The mixture A₂₀B₁₀ in a three-dimensional trap, with Gaussian forces

20 bosons A of mass 2 and ten bosons B of mass 1 move in ℝ³, each with p²/2m + ½mx² (ħ = ω = 1). A pair at distance r has V = −0.1 exp(−r²) for AA, V = 0.1 exp(−r²) for AB and V = 0.2 exp(−r²) for BB. E is the ground-state energy.

Bounds, including those on the pairs' levels, are rounded outwards (lower ones down, upper ones up). The gap and percentages come from the printed numbers.

The total mass is 40 + 10 = 50. Post's identity makes H − 3/2 a sum of pair terms ½wp² + ½kr² + V, with k = mm′/50 and w = (m + m′)²/(50mm′). Bazley's projection certifies their levels.
pair | number | k | w | √(wk) | first order | level ≥
AA | 190 | 2/25 | 2/25 | 0.08000 | 0.1200 − 0.0354 | 0.0811
AB | 200 | 1/25 | 9/100 | 0.06000 | 0.0900 + 0.0253 | 0.1117
BB | 45 | 1/50 | 2/25 | 0.04000 | 0.0600 + 0.0385 | 0.0852
So E ≥ 1.5 + 190 × 0.0811 + 200 × 0.1117 + 45 × 0.0852 = 43.0830.

The internal kinetic energy of A₂₀ and B₁₀ can be reshared, since any normalized mix of pᵢ − P/N, pⱼ − P′/N′ and two species' relative momentum is conjugate to r, with P and P′ their total momenta. A share s from N bosons of total mass M gives like pairs w = 4s/M, and n unlike pairs √w = Σ√(s(N − 1)²/Mn) + √((M + M′)²/50MM′n). A gives 0.91 (was 4/5) to AA and 0.09 (was 1/5) to AB; B gives 0.82 (was 4/5) to AB and 0.18 (was 1/5) to BB (0.26 s to optimize).
pair | w, rounded down | √(wk) | first order | level ≥
AA | 0.91 × 1/10 ≥ 0.091000 | 0.08532 | 0.1280 − 0.0337 | 0.0911
AB | [√(0.09 × 361/8000) + √(0.82 × 81/2000) + √(1/1600)]² ≥ 0.073421 | 0.05419 | 0.0813 + 0.0277 | 0.1047
BB | 0.18 × 2/5 ≥ 0.072000 | 0.03795 | 0.0569 + 0.0406 | 0.0828
Now E ≥ 1.5 + 190 × 0.0911 + 200 × 0.1047 + 45 × 0.0828 = 43.4750.

From above take exp(−½Σar²), with a = 0.1 for AA, 0.031 for AB and 0.011 for BB. A pair has ⟨r²⟩ = (3/2)R and ⟨exp(−r²)⟩ = (1 + R)^(−3/2), where R is its resistance in a network of conductances a. Modes within A have stiffness 20 × 0.1 + 10 × 0.031 = 2.31 and within B have stiffness 20 × 0.031 + 10 × 0.011 = 0.73. Energies are rounded up.
pair | R | (3/4)a(1/m + 1/m′) | (3/4)kR | ⟨V⟩ | all such pairs
AA | 2/2.31 ≈ 0.865801 | 0.075000 | 0.051949 | −0.039237 | 16.665280
AB | (19/20)/2.31 + (9/10)/0.73 + 1/6.200 ≈ 1.80542 | 0.034875 | 0.054163 | 0.021282 | 22.064000
BB | 2/0.73 ≈ 2.73973 | 0.016500 | 0.041096 | 0.027655 | 3.836295
With the centre of mass, E ≤ 44.0656.

So 43.4750 ≤ E ≤ 44.0656. The gap 0.5906 is 4.5% of the trial state's Σ|⟨V⟩| = 13.0, and resharing closed 40% of Post's. Gaussians of the unrounded widths overshoot the reshared levels by totals of 0.0837 for AA, 0.2490 for AB and 0.2548 for BB, leaving 0.0031 for the trial state's extra kinetic energy and rounding. Attraction wins, as E is below the free 45.

Changing only AB gives:
V for AB | A's share to AB | Post | reshared | upper
−0.1 exp(−r²) | 0.21 | 32.883 | 33.200 | 34.105
0.05 exp(−r²) | 0.11 | 41.083 | 41.346 | 41.843
0.2 exp(−r²) | 0.077 | 46.243 | 46.773 | 48.077